Raising a lower bound one operator at a time: 6 electrons in 6 orbitals of the molecule C₂H₈BN (SMILES BNCC)

The molecule C₂H₈BN (SMILES BNCC, with its heavy atoms numbered from the left). Bond lengths in Å: N–C3 1.45; C3–C4 1.53; C3–H9 1.09. We keep 6 electrons in 6 atom-centred combinations of RHF/6-31G* orbitals, and freeze the other 26. They are 1 = sp(N→C3), 2 = sp(C3→N), 3 = sp(C3→C4), 4 = sp(C4→C3), 5 = sp(C3→H9), 6 = s(H9).

Let a_p and b_p remove an up and a down electron from orbital p, and E_pq = a_p†a_q + b_p†b_q. Then H = Σ h_pq E_pq + ½ Σ (pq|rs) (E_pq E_rs − δ_qr E_ps) is defined by these rounded integrals, with h_pq = h_qp and (pq|rs) = (qp|rs) = (rs|pq). Any others are set to zero. That can drop small repulsion integrals, apart from their mean field, which we add to h. With that and the rounding, this H is only a model of the active space. Energies are in millihartree.
h11 = −2534, h22 = −2861, h33 = −2868, h44 = −2185, h55 = −2884, h66 = −2134, h12 = −494, h13 = −53, h14 = −37, h15 = −60, h16 = −33, h23 = −77, h24 = −65, h25 = −94, h26 = −69, h34 = −455, h35 = −84, h36 = −77, h45 = −69, h46 = −42, h56 = −392
(11|11) = 950, (11|22) = 528, (11|33) = 386, (11|44) = 265, (11|55) = 391, (11|66) = 272, (22|22) = 785, (22|33) = 640, (22|44) = 366, (22|55) = 649, (22|66) = 376, (33|33) = 806, (33|44) = 493, (33|55) = 649, (33|66) = 375, (44|44) = 782, (44|55) = 368, (44|66) = 260, (55|55) = 808, (55|66) = 498, (66|66) = 815
(12|12) = 16, (23|23) = 61, (25|25) = 65, (26|26) = 6, (34|34) = 15, (35|35) = 65, (36|36) = 6, (56|56) = 15
(11|12) = 12, (11|13) = −22, (11|15) = −20, (11|23) = 26, (11|24) = 12, (11|25) = 29, (11|26) = 13, (11|35) = −22, (11|36) = 8, (11|45) = 7, (11|56) = −8, (22|12) = 22, (22|23) = 26, (22|24) = 16, (22|25) = 29, (22|26) = 17, (22|34) = −6, (22|35) = −22, (22|36) = 17, (22|45) = 14, (22|56) = −21, (33|12) = −7, (33|13) = 12, (33|15) = 11, (33|23) = 23, (33|25) = −25, (33|26) = 17, (33|34) = 22, (33|35) = 27, (33|36) = 20, (33|56) = −22, (44|13) = 7, (44|23) = 18, (44|24) = −19, (44|25) = −21, (44|26) = 7, (44|34) = 23, (44|35) = 21, (44|36) = 13, (44|45) = −18, (44|46) = −6, (44|56) = −7, (55|12) = −7, (55|13) = 11, (55|15) = 12, (55|23) = −25, (55|24) = 14, (55|25) = 28, (55|34) = −6, (55|35) = 30, (55|36) = 6, (55|45) = 17, (66|15) = 7, (66|23) = −20, (66|24) = 6, (66|25) = 22, (66|26) = −20, (66|35) = 24, (66|36) = −20, (66|45) = 12, (66|56) = 27
(12|23) = 6, (12|25) = 7, (12|35) = −6, (23|26) = 6, (23|35) = −9, (23|36) = 6, (23|56) = −6, (25|34) = −6, (25|35) = −6, (25|45) = 6, (25|56) = 6, (26|35) = −6, (34|35) = 6, (35|36) = −6, (35|56) = 7

E₀ is the lowest energy of this finite-basis H for 6 electrons with total spin 0. ⟨H⟩ is linear in the moments γ_pq = ⟨E_pq⟩ and Γ(pq|rs) = ⟨E_pq E_rs⟩ − δ_qr γ_ps, the spin-free one- and two-electron reduced density matrices (RDMs). As H is real, we can take the state to be real, with γ_pq = γ_qp and Γ(pq|rs) = Γ(rs|pq) = Γ(qp|sr). Minimizing ⟨H⟩ over all values of the moments that meet a chosen set of necessary conditions is a semidefinite program, and gives a lower bound (the variational 2-RDM method, or bootstrap).

Our operators are the excitations E_pq, the triplet excitations M_pq = √6 b_p†a_q, the singlet pairs S_pq = b_q a_p + b_p a_q, the triplet pairs T_pq = √6 a_q a_p, the hole pairs S† and T†, and c_p = √2 a_p and c†. The square roots only clear fractions. Averaging a state over all directions of its spin leaves γ and Γ unchanged, so we always do so, for trial states too. Then γ and Γ determine the averages of our operators' products. Normal ordering gives
⟨E_pq†E_rs⟩ = δ_pr γ_qs + Γ(qp|rs)
⟨M_pq†M_rs⟩ = 3δ_pr γ_qs − Γ(qp|rs) − 2Γ(qs|rp)
⟨S_pq†S_rs⟩ = Γ(pr|qs) + Γ(ps|qr)
⟨T_pq†T_rs⟩ = Γ(pr|qs) − Γ(ps|qr)
⟨c_p†c_q⟩ = γ_pq
For holes, replace γ_pq by 2δ_pq − γ_pq, and add 2δ_pq w_rs + 2δ_rs w_pq − δ_ps w_rq − δ_rq w_ps to each Γ(pq|rs), where w = δ − γ.

The N-representability conditions that we impose are:
- Sum rules, two for the number of electrons and one for the total spin: Σ γ_pp = 6, Σ_r Γ(pq|rr) = 5γ_pq and Σ_r Γ(pr|rq) = −γ_pq.
- Box bounds: 0 ≤ γ_pp ≤ 2, 0 ≤ Γ(pp|qq) ≤ 4, and any other γ is within ±1 and Γ within ±2.
- ⟨A†A⟩ ≥ 0 for each single operator A above.
- The square O†O has ⟨O†O⟩ ≥ 0 for every real combination O of the operators in a chosen basis, so that their moment matrix ⟨A†B⟩ is positive semidefinite. It has a block for each type of operator, and the constant 1 counts as type E. Complete blocks give the P (S, T), Q (S†, T†) and G (E, M) conditions.

This H is small enough to diagonalize, so we do that first. To make a trial state, we take the main kets of the exact lowest state, and optimize and round their amplitudes. This trial state, which we don't normalize, gives an upper bound. In its kets, pq creates the singlet pair a_p†b_q† + a_q†b_p†, and pp creates a_p†b_p†.
ψ = 50|11 34 56⟩ + 48|11 34 55⟩ + 47|12 34 56⟩ + 45|12 34 55⟩ + 43|11 33 56⟩ + 42|11 44 55⟩ + 42|12 44 56⟩ + 41|12 33 56⟩ + 41|12 44 55⟩ + 40|11 33 55⟩ + 40|11 44 56⟩ + 36|12 34 66⟩ + 35|12 33 55⟩ + 34|11 34 66⟩ + 33|11 33 66⟩ + 33|22 34 56⟩ + 32|12 33 66⟩ + 30|22 44 56⟩ + 29|12 44 66⟩ + 29|22 34 55⟩ + 28|22 44 55⟩ + 26|11 44 66⟩ + 26|22 33 56⟩ + 26|22 34 66⟩ + 22|22 33 55⟩ + 22|22 33 66⟩ + 22|22 44 66⟩ + 2|11 35 46⟩ + 2|13 26 45⟩ + 2|14 23 55⟩ + 2|15 24 36⟩ + 2|16 25 44⟩ − |12 35 66⟩ − |12 45 66⟩ + |16 25 33⟩
Its energy is U ≈ −11335.397, and its correlation energy, counted from the determinant of its most occupied natural orbitals, is 46. The orbitals hold 1.17, 0.83, 0.99, 1.01, 1.10 and 0.90 electrons. By the gap we mean U minus the lower bound, and by a gain or loss a rise or fall of the lower bound. We also solve with complete blocks beforehand, and use that bound and E₀ to judge our progress and decide when to stop.

We start from 73 operators, and add 17 by a quick search that, after each solve, takes the candidate with the highest estimated gain per operator. That gives this basis:
Block E: all but E15, E16, E25, E45, E46, E51, E54, E61, E63, E64 and E66
Block M: all but M15, M16, M25, M26, M35, M45, M46, M52, M53, M56, M61, M62, M63, M64, M65 and M66
Block S: all but S15, S16, S25, S26, S35, S36, S45, S56 and S66
Block S†: S11†, S12†, S13†, S14†, S22†, S23†, S24†, S33†, S34†, S44†, S55†
Block T: T12, T13, T14, T23, T24, T34
Block T†: T12†, T13†, T14†, T23†, T24†, T34†
Block c: all but c5 and c6
Block c†: all but c5†
The bound is then −11494.3.

At each step we look for single operators or small groups that would rule out the current minimizer, and shortlist them, mainly by cheap estimates that use ψ. We try each candidate by solving again, and keep the one that raises the bound most per operator. Those that we show or work through are picked afterwards: the winner, and a sample that favours large gains and violations. Choices are made before rounding, and ties or very near ties are broken arbitrarily. Gains, losses and computed bounds follow from the rounded gaps, so a very small gain or loss shows as zero. Moments, matrix entries, weights and other diagnostics are each rounded from unrounded values, so they can disagree in the last digits, or show as zero when small. Numbers are computed in floating point unless they are called proved. Proved bounds are rounded outwards, and the windows between them come from the printed numbers, as do percentages. By the minimizer we mean the optimal moments, taken near their analytic centre if they aren't unique.

The dual solution is a certificate: it writes ⟨H⟩ as the bound plus nonnegative terms, such as weighted squares. A term's slack is its value in ψ, so the slacks add up to the gap and show where the bound, or ψ, falls short. In a tight certificate, an operator's square can therefore have a large weight only if the operator nearly annihilates ψ. A certificate's split into squares isn't unique, so squares that we quote in different places can come from different splits. In tables, O combines the new operators, and perhaps some already in the basis, so that its square has a negative average at the minimizer.

Step 1. The gap is 158.9. We try 30 candidates, and show 7.
Terms with most slack, taking at most one from each block: the square of E33 + 0.7 E22 + 0.56 E44 − 2.25 + … with weight 159 has 24; the square of c4† + 0.95 c1† + 0.95 c3† + 0.84 c2† + … with weight 68 has 20.
The off-diagonal moments that lower the minimizer's energy most, relative to ψ, are γ45 = 0.55 (0.00 in ψ; coefficient −138 in ⟨H⟩, counting every term with this moment), γ15 = 0.34 (0.00 in ψ; coefficient −120 in ⟨H⟩), γ46 = 0.32 (0.00 in ψ; coefficient −84 in ⟨H⟩) and γ25 = 0.12 (0.00 in ψ; coefficient −188 in ⟨H⟩).
add | O | ⟨O†O⟩ | in ψ | gain
E63 | E36 + E63 | −2.9 | 1.0 | 38.5
M15 | M24 − 0.9 M23 + 0.8 M15 | −1.4 | 0.90 | 14.0
M56 | M34 + M56 + 0.9 M43 | −2.6 | 1.0 | 16.3
M63 | M36 − M63 | −9.2 | 2.9 | 18.8
S45† | S44† + S45† | −1.8 | 1.3 | 13.5
S66† | S33† + S66† | −6.5 | 1.9 | 10.3
c5† | c4† + c5† + 0.9 c6† + 0.6 c3† | −1.4 | 0.20 | 32.8
We keep E63, which moves an electron from sp(C3→C4) to s(H9). The operator E63 + 1.1 E53 puts an electron into the bonding combination of s(H9) and sp(C3→H9), φ6 + 1.1φ5 (where φ_p is orbital p), which already holds 1.98 electrons. So its square averages to only 0.022 in ψ, against 0.55 for E63 alone. The new certificate has E63 in the square of E53 + 0.79 E63 + 0.47 E44 − 1.35 + …, with weight 77.

Step 2. The gap is 120.4. We try 30 candidates, and show 10.
(a) The minimizer has γ15 = 0.30 (0.00 in ψ; coefficient −120 in ⟨H⟩) and γ16 = 0.14 (0.00 in ψ; coefficient −66 in ⟨H⟩). For A = c1†, B = c5†, C = c2† and D = c6†,
⟨A†A⟩ = 2 − γ11 = 0.86
⟨A†B⟩ = −γ15 = −0.30, ⟨B†B⟩ = 2 − γ55 = 0.93
⟨A†C⟩ = −γ12 = −0.95, ⟨B†C⟩ = −γ25 = −0.08, ⟨C†C⟩ = 2 − γ22 = 1.13
⟨A†D⟩ = −γ16 = −0.14, ⟨B†D⟩ = −γ56 = −0.96, ⟨C†D⟩ = −γ26 = −0.07, ⟨D†D⟩ = 2 − γ66 = 1.07
So O = A + B + 0.8C + 0.8D has ⟨O†O⟩ = −0.90, against 0.071 in ψ.
Adding c5† gains 29.7.
(b) The minimizer has Γ(13|51) = −0.88 (0.00 in ψ; coefficient 0 in ⟨H⟩) and Γ(15|32) = −0.82 (0.00 in ψ; coefficient 0 in ⟨H⟩). For A = M11, B = M21 and C = M35,
⟨A†A⟩ = 3γ11 − 3Γ(11|11) = 1.81
⟨A†B⟩ = −3Γ(11|12) = −1.68, ⟨B†B⟩ = 3γ11 − 2Γ(11|22) − Γ(12|21) = 1.61
⟨A†C⟩ = −Γ(11|35) − 2Γ(13|51) = 1.77, ⟨B†C⟩ = −Γ(12|35) − 2Γ(15|32) = 1.64, ⟨C†C⟩ = 3γ55 − 2Γ(33|55) − Γ(35|53) = 1.77
So O = A + B − C has ⟨O†O⟩ = −5.0, against 1.7 in ψ.
Adding M35 gains 11.8.
Gains from other candidates: E25 → 19.1; M52 → 9.1; M53 → 13.2; M56 → 16.3; S35† → 6.2; T15† and T25† → 13.8; T25† → 6.7; T35† and T45† → 13.0.
We keep c5†, which puts an electron into sp(C3→H9). The operator c5† + 0.9 c6† puts an electron into the bonding combination of sp(C3→H9) and s(H9), φ5 + 0.9φ6, which already holds 1.98 electrons. So its square averages to only 0.033 in ψ, against 0.90 for c5† alone. The new certificate has c5† in the square of c1† + 0.93 c2† + 0.9 c4† + 0.77 c6† + 0.55 c5† + …, with weight 41, and its cross terms with c5† supply −45 of the coefficient −120 of γ15 in ⟨H⟩.

Step 3. The gap is 90.7. We try 29 candidates, and show 13.
Terms with most slack: the square of E33 + 0.73 E44 + 0.36 E22 − 1.98 + … with weight 201 has 19; the square of M33 + 0.86 M44 + 0.41 M54 − 0.41 M11 + … with weight 27 has 14; the square of c1† + 0.93 c2† + 0.9 c4† + 0.89 c3† + … with weight 41 has 6.
(a) The minimizer has Γ(24|45) = −0.70 (0.00 in ψ; coefficient 0 in ⟨H⟩) and Γ(34|45) = 0.83 (0.00 in ψ; coefficient 0 in ⟨H⟩). For A = S45†, B = S24† and C = S34†,
⟨A†A⟩ = 2 − γ44 − γ55 + Γ(44|55) + Γ(45|54) = 0.54
⟨A†B⟩ = −γ25 + Γ(24|45) + Γ(25|44) = −0.80, ⟨B†B⟩ = 2 − γ22 − γ44 + Γ(22|44) + Γ(24|42) = 0.61
⟨A†C⟩ = −γ35 + Γ(34|45) + Γ(35|44) = 0.85, ⟨B†C⟩ = −γ23 + Γ(23|44) + Γ(24|43) = −0.01, ⟨C†C⟩ = 2 − γ33 − γ44 + Γ(33|44) + Γ(34|43) = 1.19
So O = A + 0.7B − 0.5C has ⟨O†O⟩ = −0.83, against 1.1 in ψ.
Adding S45† gains 10.6.
(b) The minimizer has Γ(25|62) = 0.00 (−0.41 in ψ; coefficient 0 in ⟨H⟩), γ55 = 1.08, γ56 = 0.96, γ66 = 0.92, Γ(25|52) = −0.54 and Γ(26|62) = −0.32. For O = E25 − E26,
⟨O†O⟩ = [γ55 + Γ(25|52)] + [γ66 + Γ(26|62)] − 2[γ56 + Γ(25|62)] = 0.54 + 0.60 − 1.92 = −0.78, against 0.026 in ψ.
Adding E25 gains 20.1.
Gains from other candidates: E15 → 20.4; E45 → 13.6; E51 → 18.0; M15 → 13.1; M35 → 8.7; M53 → 14.3; S15 → 7.7; S15† → 13.6; T45 → 6.9; T15† and T25† → 10.4; T25† → 6.7.
We keep E15, which moves an electron from sp(C3→H9) to sp(N→C3).

Step 4. The gap is 70.3. We try 30 candidates, and show 10.
(a) The minimizer has Γ(12|54) = −0.73 (0.00 in ψ; coefficient 0 in ⟨H⟩) and Γ(22|45) = −0.84 (0.00 in ψ; coefficient 28 in ⟨H⟩). For A = M14, B = M24 and C = M25,
⟨A†A⟩ = 3γ44 − 2Γ(11|44) − Γ(14|41) = 1.34
⟨A†B⟩ = −2Γ(12|44) − Γ(14|42) = −1.46, ⟨B†B⟩ = 3γ44 − 2Γ(22|44) − Γ(24|42) = 1.69
⟨A†C⟩ = −2Γ(12|54) − Γ(14|52) = 1.28, ⟨B†C⟩ = 3γ45 − 2Γ(22|45) − Γ(24|52) = 0.89, ⟨C†C⟩ = 3γ55 − 2Γ(22|55) − Γ(25|52) = 2.04
So O = A + 0.8B − 0.7C has ⟨O†O⟩ = −1.7, against 1.0 in ψ.
Adding M25 gains 2.9.
(b) The minimizer has Γ(15|62) = 0.21 (−0.47 in ψ; coefficient 0 in ⟨H⟩) and Γ(16|52) = 0 (−0.47 in ψ; coefficient 0 in ⟨H⟩). For A = M12, B = M56 and C = M21,
⟨A†A⟩ = 3γ22 − 2Γ(11|22) − Γ(12|21) = 0.77
⟨A†B⟩ = −Γ(12|65) − 2Γ(15|62) = −1.28, ⟨B†B⟩ = 3γ66 − 2Γ(55|66) − Γ(56|65) = 0.65
⟨A†C⟩ = −3Γ(12|12) = −1.15, ⟨B†C⟩ = −Γ(12|56) − 2Γ(16|52) = −0.96, ⟨C†C⟩ = 3γ11 − 2Γ(11|22) − Γ(12|21) = 1.73
So O = A + B + 0.7C has ⟨O†O⟩ = −3.2, against 1.0 in ψ.
Adding M56 gains 16.2.
Gains from other candidates: E25 → 13.3; M63 → 3.8; M65 → 9.5; S25 → 5.8; S15† → 4.4; S35† → 1.6; S45† → 5.5; T15† → 3.1.
We keep M56, which moves an electron from s(H9) to sp(C3→H9) and flips its spin. The operator M56 − 0.9 M55 takes an electron from the antibonding combination of s(H9) and sp(C3→H9), φ6 − 0.9φ5, which holds only 0.019 electrons. So its square averages to only 0.052 in ψ, against 1.0 for M56 alone. The new certificate has M56 in the square of M56 − 0.66 M55 − 0.35 M11 − 0.35 M44 + …, with weight 83, and its cross terms with M56 supply −327 of the coefficient −784 of γ56 in ⟨H⟩.

Step 5. The gap is 54.1. We try 29 candidates.
Terms with most slack: the square of E33 + 0.98 E55 + 0.86 E22 − 3.46 + … with weight 287 has 12; the square of M33 + 0.68 M44 − 0.38 M56 + 0.23 M22 + … with weight 65 has 8; the square of c1† + 0.92 c2† + 0.89 c6† + 0.86 c5† + … with weight 38 has 3.4.
Off the diagonal, the energy is lowered most by Γ(22|45) = −0.75 (0.00 in ψ; coefficient 28 in ⟨H⟩), γ46 = 0.23 (0.00 in ψ; coefficient −84 in ⟨H⟩), Γ(45|55) = −0.55 (0.00 in ψ; coefficient 34 in ⟨H⟩) and γ25 = 0.09 (0.00 in ψ; coefficient −188 in ⟨H⟩).
As a check, we then solve for each operator not yet in block M, with these gains: M15 → 4.8; M16 → 0.9; M25 → 2.6; M26 → 1.6; M35 → 3.4; M45 → 8.8; M46 → 1.2; M52 → 7.1; M53 → 4.8; M61 → 1.2; M62 → 1.4; M63 → 9.1; M64 → 1.5; M65 → 16.8; M66 → 0.0.
And for each not yet in block S: S15 → 2.1; S16 → 0.2; S25 → 4.7; S26 → 0.0; S35 → 2.6; S36 → 0.6; S45 → 3.6; S56 → 4.8; S66 → 0.0.
And for each not yet in block S†: S15† → 3.2; S16† → 0.3; S25† → 2.6; S26† → 0.1; S35† → 1.3; S36† → 0.2; S45† → 4.8; S46† → 2.0; S56† → 0.1; S66† → 0.0.
And for each not yet in block T†: T15† → 2.5; T16† → 0.0; T25† → 0.4; T26† → 0.0; T35† → 2.2; T36† → 0.0; T45† → 0.6; T46† → 0.0; T56† → 0.1.
The best of these is also the best of our candidates. We keep M65, which moves an electron from sp(C3→H9) to s(H9) and flips its spin. The operator M65 + 1.1 M55 puts an electron into the bonding combination of s(H9) and sp(C3→H9), φ6 + 1.1φ5, which already holds 1.98 electrons. So its square averages to only 0.057 in ψ, against 1.5 for M65 alone. The new certificate has M65 in the square of M55 + 0.77 M65 − 0.45 M56 + 0.39 M22 + …, with weight 66, and its cross terms with M65 supply −40 of the coefficient −42 of Γ(22|56) in ⟨H⟩.

Step 6. The gap is 37.3. We try 29 candidates, and show 11.
Terms with most slack: the square of M33 + 0.75 M44 + 0.21 M54 − 0.2 M34 + … with weight 59 has 6; the square of E33 + 0.68 E44 + 0.31 E22 − 2.3 + … with weight 258 has 6.
(a) The minimizer has Γ(22|45) = −0.71 (0.00 in ψ; coefficient 28 in ⟨H⟩), Γ(22|44) = 0.86, Γ(22|55) = 0.88, Γ(24|42) = −0.39, Γ(24|52) = 0.13 and Γ(25|52) = −0.51. For O = S25 + 0.9 S24,
⟨O†O⟩ = [Γ(22|55) + Γ(25|52)] + 0.81[Γ(22|44) + Γ(24|42)] + 1.8[Γ(22|45) + Γ(24|52)] = 0.37 + 0.38 − 1.04 = −0.29, against 0.79 in ψ.
Adding S25 gains 4.1.
(b) The minimizer has Γ(45|55) = −0.50 (0.00 in ψ; coefficient 34 in ⟨H⟩) and Γ(45|65) = 0.27 (0.00 in ψ; coefficient 0 in ⟨H⟩). For A = M56, B = M45 and C = M55,
⟨A†A⟩ = 3γ66 − 2Γ(55|66) − Γ(56|65) = 0.89
⟨A†B⟩ = −3Γ(45|65) = −0.82, ⟨B†B⟩ = 3γ55 − 2Γ(44|55) − Γ(45|54) = 1.51
⟨A†C⟩ = 3γ56 − 3Γ(55|56) = 1.27, ⟨B†C⟩ = −3Γ(45|55) = 1.50, ⟨C†C⟩ = 3γ55 − 3Γ(55|55) = 1.83
So O = A + 0.9B − 0.9C has ⟨O†O⟩ = −2.6, against 1.3 in ψ.
Adding M45 gains 9.1.
(c) The minimizer has Γ(22|45) = −0.71 (0.00 in ψ; coefficient 28 in ⟨H⟩). For A = E22, B = E45 and C = E21,
⟨A†A⟩ = γ22 + Γ(22|22) = 1.10
⟨A†B⟩ = Γ(22|45) = −0.71, ⟨B†B⟩ = γ55 + Γ(45|54) = 0.59
⟨A†C⟩ = γ12 + Γ(12|22) = 1.34, ⟨B†C⟩ = Γ(12|45) = 0.06, ⟨C†C⟩ = γ11 + Γ(12|21) = 1.74
So O = A + 0.8B − 0.7C has ⟨O†O⟩ = −0.75, against 0.40 in ψ.
Adding E45 gains 11.7.
Gains from other candidates: E25 → 6.0; E54 → 10.0; M15 → 4.0; M52 → 6.5; M64 → 4.7; S15 → 2.4; S25† → 2.0; S45† → 4.5.
We keep E45, which moves an electron from sp(C3→H9) to sp(C4→C3). The operator E45 + E35 puts an electron into the bonding combination of sp(C4→C3) and sp(C3→C4), φ4 + φ3, which already holds 1.99 electrons. So its square averages to only 0.017 in ψ, against 0.55 for E45 alone. The new certificate has E45 in the square of E35 + 0.64 E45 − 0.56 E44 + 1.14 + …, with weight 72.

Step 7. The gap is 25.60. We try 29 candidates, and show 10.
Slack in each block or other part of the certificate, leaving out any that rounds to zero: E 14.5, M 3.9, S 2.5, S† 1.2, T† 0.1, c† 3.4.
Terms with most slack: the square of E33 + 0.73 E44 + 0.46 E22 − 2.64 + … with weight 477 has 5; the square of c5† + 0.89 c6† + 0.81 c1† + 0.78 c4† + … with weight 45 has 3.4.
(a) The minimizer has Γ(22|25) = 0.09 (0.00 in ψ; coefficient 58 in ⟨H⟩) and γ25 = 0.08 (0.00 in ψ; coefficient −188 in ⟨H⟩). For A = E22, B = E25, C = E26 and D = E21,
⟨A†A⟩ = γ22 + Γ(22|22) = 1.10
⟨A†B⟩ = γ25 + Γ(22|25) = 0.171, ⟨B†B⟩ = γ55 + Γ(25|52) = 0.59
⟨A†C⟩ = γ26 + Γ(22|26) = 0.00, ⟨B†C⟩ = γ56 + Γ(25|62) = 0.57, ⟨C†C⟩ = γ66 + Γ(26|62) = 0.57
⟨A†D⟩ = γ12 + Γ(12|22) = 1.35, ⟨B†D⟩ = γ15 + Γ(12|25) = 0.02, ⟨C†D⟩ = γ16 + Γ(12|26) = 0.01, ⟨D†D⟩ = γ11 + Γ(12|21) = 1.74
So O = A − B + 0.9C − 0.7D has ⟨O†O⟩ = −0.24, against 0.086 in ψ.
Adding E25 gains 6.28.
(b) The minimizer has Γ(35|46) = −0.18 (0.00 in ψ; coefficient 0 in ⟨H⟩), Γ(33|44) = 0.60, Γ(34|43) = 0.59, Γ(36|45) = 0.00, Γ(55|66) = 0.61 and Γ(56|65) = 0.61. For O = T34 + T56,
⟨O†O⟩ = [Γ(33|44) − Γ(34|43)] + [Γ(55|66) − Γ(56|65)] + 2[Γ(35|46) − Γ(36|45)] = 0.01 + 0.00 − 0.36 = −0.35, against 0.003 in ψ.
Adding T56 gains 0.02. The new minimizer satisfies this square mainly by moving Γ(35|46) from −0.18 to 0.00.
Gains from other candidates: E54 → 3.49; M52 → 3.03; M62 → 1.95; M63 → 1.64; S35 → 0.71; S45† → 0.91; T36 and T45 → 1.01; T36, T45 and T56 → 1.24.
We keep E25, which moves an electron from sp(C3→H9) to sp(C3→N). To see why E15 and E25 go together, note that E15|12 34 56⟩ = −E25|11 34 56⟩ and E15|13 26 45⟩ = −E25|11 34 56⟩. In ψ, |12 34 56⟩, |13 26 45⟩ and |11 34 56⟩ have amplitudes 47, 2 and 50, so they cancel in E15 + 0.98 E25. Its square averages to 0.026 in ψ, against 0.47 for E15 alone. The new certificate has E25 in the square of E25 + 0.69 E15 − 0.5 E44 + 1.34 + …, with weight 71.

Step 8. The gap is 19.32. We try 27 candidates, and show 9.
Off the diagonal, the energy is lowered most by γ46 = 0.08 (0.00 in ψ; coefficient −84 in ⟨H⟩), Γ(35|35) = −0.04 (0.00 in ψ; coefficient 65 in ⟨H⟩) and Γ(25|25) = −0.04 (0.00 in ψ; coefficient 65 in ⟨H⟩).
add | O | ⟨O†O⟩ | in ψ | gain
E46 | E46 + 0.9 E53 + 0.8 E35 + 0.6 E63 | −0.32 | 0.050 | 1.68
E54 | E54 − 0.9 E53 + 0.9 E55 − 0.9 E56 | −0.31 | 0.060 | 3.41
M45, M63 | M36 − M54 + 0.9 M45 − 0.9 M63 | −1.4 | 0.20 | 2.47
M52 | M21 − 0.8 M52 + 0.7 M51 + 0.6 M12 − 0.6 M22 | −0.14 | 0.037 | 0.93
M63 | M43 + 0.9 M34 + 0.9 M63 + 0.8 M54 | −0.44 | 0.14 | 1.66
S45 | S46 − 0.9 S24 − 0.9 S45 + 0.8 S13 | −0.12 | 0.041 | 0.64
S45† | S44† + 0.8 S34† − 0.2 S45† | −0.024 | 0.023 | 0.78
S46† | S33† − S44† − 0.2 S46† + 0.1 S55† | −0.020 | 0.034 | 0.19
T56† | T34† + T56† | −0.30 | 0.003 | 0.02
We keep E54, which moves an electron from sp(C4→C3) to sp(C3→H9). Note that E53|12 33 56⟩ = E54|12 34 56⟩. These kets have amplitudes 41 and 47 in ψ, so they cancel in E53 − 0.87 E54. Its square averages to 0.017 in ψ, against 0.44 for E53 alone. The new certificate has E54 in the square of E53 − 0.98 E22 − 0.64 E54 + 1.78 + …, with weight 36.

Step 9. The gap is 15.91. We try 25 candidates, and show 9.
Slack by part: E 7.6, M 2.4, S 1.9, S† 1.0, T† 0.2, c† 2.8.
Terms with most slack: the square of c5† + 0.94 c6† + 0.82 c4† + 0.81 c1† + … with weight 40 has 2.8; the square of E11 + 0.95 E22 − 0.74 E35 − 2.83 + … with weight 84 has 1.6.
(a) The minimizer has Γ(35|46) = 0.34 (0.00 in ψ; coefficient 0 in ⟨H⟩). For A = T34† and B = T56†,
⟨A†A⟩ = 6 − 3γ33 − 3γ44 + Γ(33|44) − Γ(34|43) = 0.00
⟨A†B⟩ = Γ(35|46) − Γ(36|45) = 0.30, ⟨B†B⟩ = 6 − 3γ55 − 3γ66 + Γ(55|66) − Γ(56|65) = 0.00
So O = A − B has ⟨O†O⟩ = −0.60, against 0.003 in ψ.
Adding T56† gains 0.01. The new minimizer satisfies this square mainly by moving Γ(35|46) from 0.34 to 0.04.
(b) The minimizer has Γ(15|34) = 0.07 (0.00 in ψ; coefficient 0 in ⟨H⟩) and Γ(15|33) = −0.06 (0.00 in ψ; coefficient 22 in ⟨H⟩). For A = E52, B = E33, C = E51 and D = E34,
⟨A†A⟩ = γ22 + Γ(25|52) = 0.35
⟨A†B⟩ = Γ(25|33) = 0.020, ⟨B†B⟩ = γ33 + Γ(33|33) = 1.39
⟨A†C⟩ = γ12 + Γ(15|52) = 0.430, ⟨B†C⟩ = Γ(15|33) = −0.060, ⟨C†C⟩ = γ11 + Γ(15|51) = 0.56
⟨A†D⟩ = Γ(25|34) = 0.009, ⟨B†D⟩ = γ34 + Γ(33|34) = 1.462, ⟨C†D⟩ = Γ(15|34) = 0.069, ⟨D†D⟩ = γ44 + Γ(34|43) = 1.60
So O = A − 0.9B − 0.9C + 0.8D has ⟨O†O⟩ = −0.14, against 0.049 in ψ.
Adding E51 gains 2.00.
(c) The minimizer has Γ(35|46) = 0.34 (0.00 in ψ; coefficient 0 in ⟨H⟩), Γ(33|44) = 0.60, Γ(34|43) = 0.60, Γ(36|45) = 0.04, Γ(55|66) = 0.60 and Γ(56|65) = 0.60. For O = T34 − T56,
⟨O†O⟩ = [Γ(33|44) − Γ(34|43)] + [Γ(55|66) − Γ(56|65)] − 2[Γ(35|46) − Γ(36|45)] = 0.00 + 0.00 − 0.60 = −0.60, against 0.003 in ψ.
Adding T56 gains 0.01. The new minimizer satisfies this square mainly by moving Γ(35|46) from 0.34 to 0.04.
Gains from other candidates: E64 → 0.63; M45 and M63 → 1.20; M52 → 0.59; S35 → 0.16; S45 → 0.17; S56† → 0.11.
We keep E51, which moves an electron from sp(N→C3) to sp(C3→H9). Note that E52|12 34 56⟩ = E51|11 34 56⟩. These kets have amplitudes 47 and 50 in ψ, so they cancel in E52 − 0.94 E51. Its square averages to 0.022 in ψ, against 0.37 for E52 alone. The new certificate has E51 in the square of E52 − 0.93 E33 − 0.53 E51 + 2.21 + …, with weight 54.

Steps 10 to 19, showing only what we keep:
step | gap | add | O | ⟨O†O⟩ | in ψ | gain
10 | 13.91 | E46 | E46 − E53 + 0.6 E35 − 0.6 E63 | −0.58 | 0.12 | 1.45
11 | 12.46 | E16 | E16 + 0.7 E25 − 0.7 E33 + 0.5 E34 + 0.2 E22 | −0.14 | 0.047 | 0.81
12 | 11.65 | E64 | E64 + 0.9 E14 + 0.7 E24 + 0.6 E54 − 0.4 E63 | −0.065 | 0.018 | 1.94
13 | 9.71 | S56† | S55† + 0.9 S33† + 0.7 S34† + 0.7 S56† | −0.025 | 0.013 | 0.40
14 | 9.31 | S56 | S33 + S55 − 0.9 S56 − 0.8 S34 | −0.046 | 0.0093 | 0.80
15 | 8.51 | E61 | E16 − E52 − 0.8 E61 + 0.7 E25 | −0.035 | 0.025 | 0.44
16 | 8.07 | T56 | T34 + T56 | −0.016 | 0.0033 | 0.31
17 | 7.76 | S66† | S11† + 0.8 S66† + 0.7 S56† + 0.6 S12† | −0.020 | 0.015 | 0.32
18 | 7.44 | M52 | M65 + 0.9 M55 − 0.8 M12 + 0.6 M52 + 0.56 M11 − 0.5 M51 | −0.019 | 0.031 | 0.18
19 | 7.26 | M53 | M55 − 0.7 M56 + 0.52 M65 + 0.4 M53 − 0.4 M54 | −0.0047 | 0.010 | 0.21

With 19 operators added, the bound is −11342.45 and the gap is 7.05. We stop here, because little is left to gain in this way.

Gains from completing one block: E → 0.00; M → 0.61; S → 0.61; S† → 0.49; T → 0.26; T† → 0.17.
Completing every block, which gives all of P, Q and G, would leave a gap of 5.85. Adding the T1 and T2 conditions as well, ⟨O†O + OO†⟩ ≥ 0 for every cubic O, would leave 2.333.

The sum-of-squares certificate for the conditions that we chose, rounded to rational numbers and verified in exact arithmetic, proves E₀ ≥ −11342.45. These are some of its main squares:
weight | operator | slack
730 | E11 + 0.54 E22 + 0.4 E33 − 2.65 + … | 0.4
532 | E44 + 0.52 E33 + 0.25 E22 − 2 + … | 0.5
385 | E33 + 0.42 E43 + 0.4 E55 − 1.76 + … | 0.4
320 | E55 − 0.45 E56 + 0.37 E65 − 1.24 + … | 0.4
278 | E22 + 0.53 E12 − 0.33 E21 − 1 + … | 0.6
84 | M33 − 0.53 M34 + 0.47 M43 + 0.17 M44 + … | 0.3

With the trial state, we have proved −11342.45 ≤ E₀ ≤ −11335.39, a window of 7.06, or 15% of ψ's correlation energy. Our earlier diagonalization gave E₀ ≈ −11337.70, so the lower bound is off by 4.75 and the upper by 2.31.